Bounds on the spin states of a ligand-bridged pair of spin-1/2 ions

The cluster has three orbitals and four electrons, with model parameters in eV:
- ions A and B: orbital d₁ at ε = −1; U = 4
- ligand L: orbital p at ε = 0; no interaction
Each atom has Σ εᵢnᵢ + U Σ nᵢ↑nᵢ↓. The hopping −t Σσ (c†ᵢσ cⱼσ + h.c.) has t = 0.6 for A(d₁)–L(p) and B(d₁)–L(p).

E(S) is this finite model's lowest energy with total spin S, measured from −2 eV, the rounded minimum without hopping. Which spin is lowest, and how much of the Hilbert space does a proof need?

Bounds are rounded outwards (lower ones down, upper ones up, after a tiny safety margin that can shift even round values). Unless stated otherwise, differences and percentages come from the printed numbers, and those marked ≤ are rounded up.

Write n(s) for an atom with n electrons and spin s. The atomic multiplets used below are
- A and B: 0(0) at 0; 1(1/2) at −1; 2(0) at 2
- L: 0 for any filling

Sort the states of spin S into classes by the multiplet on each atom, merging classes that differ by a symmetry of the bond pattern. If a state's parts have lengths xₖ, then ⟨H⟩ ≥ Σ fₖxₖ² − 2Σ τₖₗxₖxₗ, where fₖ is class k's atomic energy and τₖₗ, for l < k, is the norm of the hopping between two classes. So this comparison matrix's lowest eigenvalue bounds E(S) from below. The matrix has four classes for S = 0 and two classes for S = 1.

class | A L B | f | τ to earlier rows, S = 0 | τ to earlier rows, S = 1 | x² at the bound, S = 0 | true weight
1 | 1(1/2) 2(0) 1(1/2) | 0 | – | – | 0.913 | 0.913
2 | 2(0) 1(1/2) 1(1/2) | 3 | 0.849 to 1 | 0.849 to 1 | 0.081 | 0.081
3 | 2(0) 2(0) 0(0) | 4 | 0.849 to 2 | no such state | 0.003 | 0.003
4 | 2(0) 0(0) 2(0) | 6 | 1.20 to 2 | no such state | 0.003 | 0.003

With their entries unrounded, the matrices' lowest eigenvalues are at least −0.2524 and −0.2234. Next, keep all states below a cut in f. Alone they give an upper bound. Keeping their coupling to the rest, whose own block is replaced by floors from its comparison matrix, gives a lower bound. For S = 0 the cuts keep 1 and 5 of 6 states. The last row is a verified diagonalization, and the others took 0.04 s in all.

method | E(0) | E(1)
classes by charge alone | ≥ −0.253 | ≥ −0.224
classes by multiplet | ≥ −0.253 | ≥ −0.224
cut at 1 eV | [−0.253, 0.001] | [−0.224, 0.001]
cut at 6 eV | [−0.253, −0.234] | [−0.224, −0.223]
all states | [−0.2524, −0.2523] | [−0.2234, −0.2233]

For S = 0 the multiplet bound is tight to 10⁻⁶ eV before rounding. The ground state is a singlet, and the triplet is 28.9 to 29.1 meV higher. Given its upper bound, the rows down to classes by charge alone already exclude the other spin shown.

With every hopping scaled, the bound by multiplet and a numerical eigenvector give these brackets.

factor | E(0) | E(1) | width/|E(0)|
0.25 | [−0.01506, −0.01505] | [−0.01493, −0.01492] | ≤0.07%
0.5 | [−0.06087, −0.06086] | [−0.05885, −0.05884] | ≤0.02%
1.5 | [−0.59007, −0.59006] | [−0.46724, −0.46723] | ≤0.01%
2 | [−1.07117, −1.07116] | [−0.76496, −0.76495] | ≤0.01%